Temple and Schur bounds for Fe₄ as a sulfide-bridged cubane

Site 1 is Fe³⁺ (s = 5/2); sites 2, 3, 4 are Fe²⁺ (s = 2). H = Σ J Sᵢ·Sⱼ over 6 bonds (model values, cm⁻¹):
J = 250 on 1–2, 1–4
J = 200 on 1–3
J = 50 on 2–3, 2–4, 3–4
Bound E(S), the lowest energy of total spin S, and find the ground state's spin.

Bounds are rounded outwards (lower ones down, upper ones up), and the squared elements w and the terms of Schur's sum are rounded up. Errors and differences come from the printed numbers.

With S(…) summing spins, H is H₀ = 50 S₂·S₄ + 50 S(2,4)·S₃ + 250 S₁·S(2,3,4) plus V = −50 S₁·S₃. If S(2,4) and S(2,3,4) have spins a and b, H₀ has Kambe's levels ε = −100 b(b+1) + 125 S(S+1) − 1543.75. Also −50 S₁·S₃ ≥ −50×(5/2)×2 = −250.

By Weyl, a sector's nth level is at least its nth ε − 250; ρ is this bound for n = 2. Its first Kambe state has ⟨H⟩ = η ≥ E, where each bond of V adds J × projection factors × the dot product of the groups it joins. V's squared elements w to other states follow from 6j symbols, and only nonzero ones are listed. Temple gives E ≥ η − Σw/(ρ − η) if η < ρ. The Schur complement gives E ≥ L if L < ρ and Σ w/(ε − 250 − L) ≤ η − L.

S = 7/2, 18 multiplets: (a, b) = (4, 6) at ε = −3775, (3, 5) at −2575, (4, 5) at −2575, (2, 4) at −1575, …
  η = −3775 − 50×(1/3)×(−35/2) = −10450/3, between −3483.3334 and −3483.3333, and ρ = −2825.
  To (4, 5) at −2575: w = 50²×455/198 < 5745
  Temple: E ≥ −3483.3334 − 5745/658.3333 ≥ −3492.06.
  Schur: L = −3491.95 works, as 5745/666.95 ≤ 8.6139 ≤ 8.6166.

S = 5/2, 18 multiplets: (a, b) = (3, 5) at ε = −3450, (4, 5) at −3450, (2, 4) at −2450, (3, 4) at −2450, …
  η = −3450 − 50×(2/5)×(−15) = −3150. The lowest ε is degenerate, so Weyl's E ≥ −3700 stands.

S = 3/2, 15 multiplets: (a, b) = (2, 4) at ε = −3075, (3, 4) at −3075, (4, 4) at −3075, (1, 3) at −2275, …
  η = −3075 − 50×(1/2)×(−25/2) = −2762.5. The lowest ε is degenerate, so Weyl's E ≥ −3325 stands.

Diagonalization certifies −3488.7649 ≤ E(7/2) ≤ −3488.7648. Errors from that upper end, relative to η − E ≈ −3483.3333 + 3488.7648 = 5.4315, with Schur and Ritz keeping the lowest Kambe states exactly:
  Weyl: ≥ −4025 (9873%)
  Temple: ≥ −3492.06 (61%)
  1 state: ≥ −3491.95 (59%), ≤ −3483.3333 (100%)
  3 states: ≥ −3488.7732 (0.15%), ≤ −3488.717 (0.88%)
  6 states: ≥ −3488.7649 (<0.01%), ≤ −3488.7645 (<0.01%)
With the true second level, about −2436.7, in place of ρ, Temple's formula would give −3483.3333 − 5745/1046.6333 ≈ −3488.822, an error of 1.1%.

For other spins Weyl gives E(1/2) ≥ −2900 from (1, 3), E(9/2) ≥ −2900 from (4, 6), E(11/2) ≥ −1525 from (4, 6), and no less for the rest. That leaves S = 5/2 and 7/2 open. With every sector diagonalized, E(7/2) ≤ −3488.7648 and any other spin has E ≥ −3260.029, so 7/2 is lowest, by at least 228.7358 cm⁻¹.